Do 5dσ and 5gφ cross in FHe¹⁰⁺?

An electron in ℝ³ has H = −½Δ − 9/r_A − 2/r_B in atomic units, with A and B fixed R apart. In ξ = (r_A+r_B)/R and η = (r_B−r_A)/R, the level 5dσ has axial angular momentum m = 0, 2 nodes in ξ and 2 nodes in η, and 5gφ has m = 3, no node in ξ and one node in η (the names are those of the united atom). Are their energies E(R) ever equal?

Bounds are rounded outwards (lower ones down, upper ones up). The column "apart by at least" and the percentage come from the printed bounds.

5dσ starts from charge 11's 5d as −121/50 − 0.3319R². 3sσ, 4pσ and 5dσ never cross, so at large R they end at −9/2 (n = 3 on A), −81/32 (n = 4 on A) and −81/50 (n = 5 on A), 5dσ with parabolic numbers n₁ = 2, n₂ = 2. There it is about −81/50 − 2/R.
5gφ starts from charge 11's 5g as −121/50 + 0.01760R². 4fφ and 5gφ never cross, so at large R they end at −81/32 (n = 4 on A) and −81/50 (n = 5 on A), 5gφ with parabolic numbers n₁ = 0, n₂ = 1. There it is about −81/50 − 2/R − 5/(3R²).
These series put 5dσ lower at small R and 5gφ lower at large R.

With E = −2p²/R², 2r_Ar_B(H−E) is the sum of X = −∂(ξ²−1)∂ + m²/(ξ²−1) + p²(ξ²−1) − 11Rξ on ξ > 1 and Y = −∂(1−η²)∂ + m²/(1−η²) + p²(1−η²) − 7Rη on |η| < 1. 5dσ pairs X's third eigenvalue α with Y's third β, and 5gφ the lowest with the second. As α + β grows with p and vanishes at the level, a level is above a trial energy exactly when its α + β > 0 there. On Laguerre and Legendre series, X and Y are diagonal plus a sum of squares. Dropping the squares beyond a cut gives exact floors under α and β, and zeroing the coefficients beyond it gives ceilings.
At R = 1.7 and p = 1.85, 5dσ has α ≤ −10.7 and β ≤ 10.3, so α + β ≤ −0.4; 5gφ has α ≥ −22.0 and β ≥ 22.1, so α + β ≥ 0.1. So 5dσ < −2(1.85/1.7)² < 5gφ.
At R = 3 and p = 3.15, 5dσ has α ≥ −14.0 and β ≥ 14.6, so α + β ≥ 0.6; 5gφ has α ≤ −26.3 and β ≤ 26.1, so α + β ≤ −0.2. So 5gφ < −2(3.15/3)² < 5dσ.
Hence they cross between 1.7 and 3. At 3, cuts at N Laguerre and L Legendre terms give:
N | L | 5gφ | 5dσ | apart by at least | time
4 | 4 | [−2.62, −2.19] | [−3.30, −1.85] | overlap | 20 ms
4 | 6 | [−2.23, −2.21] | [−2.31, −2.10] | overlap | 10 ms
4 | 8 | [−2.219, −2.218] | [−2.184, −2.155] | 0.034 | 10 ms
5 | 10 | [−2.2185, −2.2184] | [−2.1659, −2.1657] | 0.0525 | 10 ms

Bisecting [1.7, 3], with cuts that enclose each level to 1/30 of their difference before rounding:
R | 5dσ | 5gφ | lower | N, L (each the larger of the two levels')
2.5 | [−2.244, −2.243] | [−2.274, −2.273] | 5gφ | 5, 9
2 | [−2.347, −2.345] | [−2.326, −2.325] | 5dσ | 5, 8
2.2 | [−2.3014, −2.3012] | [−2.3054, −2.3052] | 5gφ | 5, 9
2.1 | [−2.3230, −2.3229] | [−2.3156, −2.3154] | 5dσ | 5, 9
2.15 | [−2.3120, −2.3119] | [−2.3105, −2.3104] | 5dσ | 5, 10
2.18 | [−2.3056, −2.3054] | [−2.3074, −2.3073] | 5gφ | 5, 10
2.16 | [−2.30979, −2.30977] | [−2.30940, −2.30939] | 5dσ | 5, 10
2.17 | [−2.30764, −2.30762] | [−2.30838, −2.30837] | 5gφ | 5, 10
2.165 | [−2.30871, −2.30870] | [−2.30889, −2.30888] | 5gφ | 6, 10
A crossing lies in [2.16, 2.165], a range of 0.23%. The product RE falls as R grows, by the virial theorem, so the energy there is between 2.165×(−2.3088)/2.16 ≥ −2.3142 and 2.16×(−2.3097)/2.165 ≤ −2.3043, using long cuts for 5dσ's floor at 2.165 and its ceiling at 2.16.

There, uncertified, 5dσ has kinetic energy 1.84, ⟨ξ⟩ = 2.04 and ⟨η⟩ = −0.03 in its eigenfunctions of X and Y, and 5gφ has 2.09, 2.32 and 0.10, so the slopes differ by 0.25/2.16 ≈ 0.12.

Since RE falls, on a stretch [x, y] the difference 5dσ − 5gφ is at least (y × 5dσ's floor at y − x × 5gφ's ceiling at x)/y:
on [4.89, 5], (4.89×2.04 − 5×1.983)/5 ≥ 0.0121;
on [4.78, 4.89], (4.78×2.048 − 4.89×1.99)/4.89 ≥ 0.0119;
on [4.67, 4.78], (4.67×2.057 − 4.78×1.997)/4.78 ≥ 0.0126;
on [4.56, 4.67], (4.56×2.066 − 4.67×2.005)/4.67 ≥ 0.0123;
on [4.45, 4.56], (4.45×2.075 − 4.56×2.013)/4.56 ≥ 0.0119;
on [4.34, 4.45], (4.34×2.084 − 4.45×2.021)/4.45 ≥ 0.0114;
on [4.23, 4.34], (4.23×2.094 − 4.34×2.029)/4.34 ≥ 0.0119;
on [3, 3.019], (3×2.218 − 3.019×2.164)/3.019 ≥ 0.0400.
With 13 more such stretches, not shown, that excludes a crossing from 3 to 5.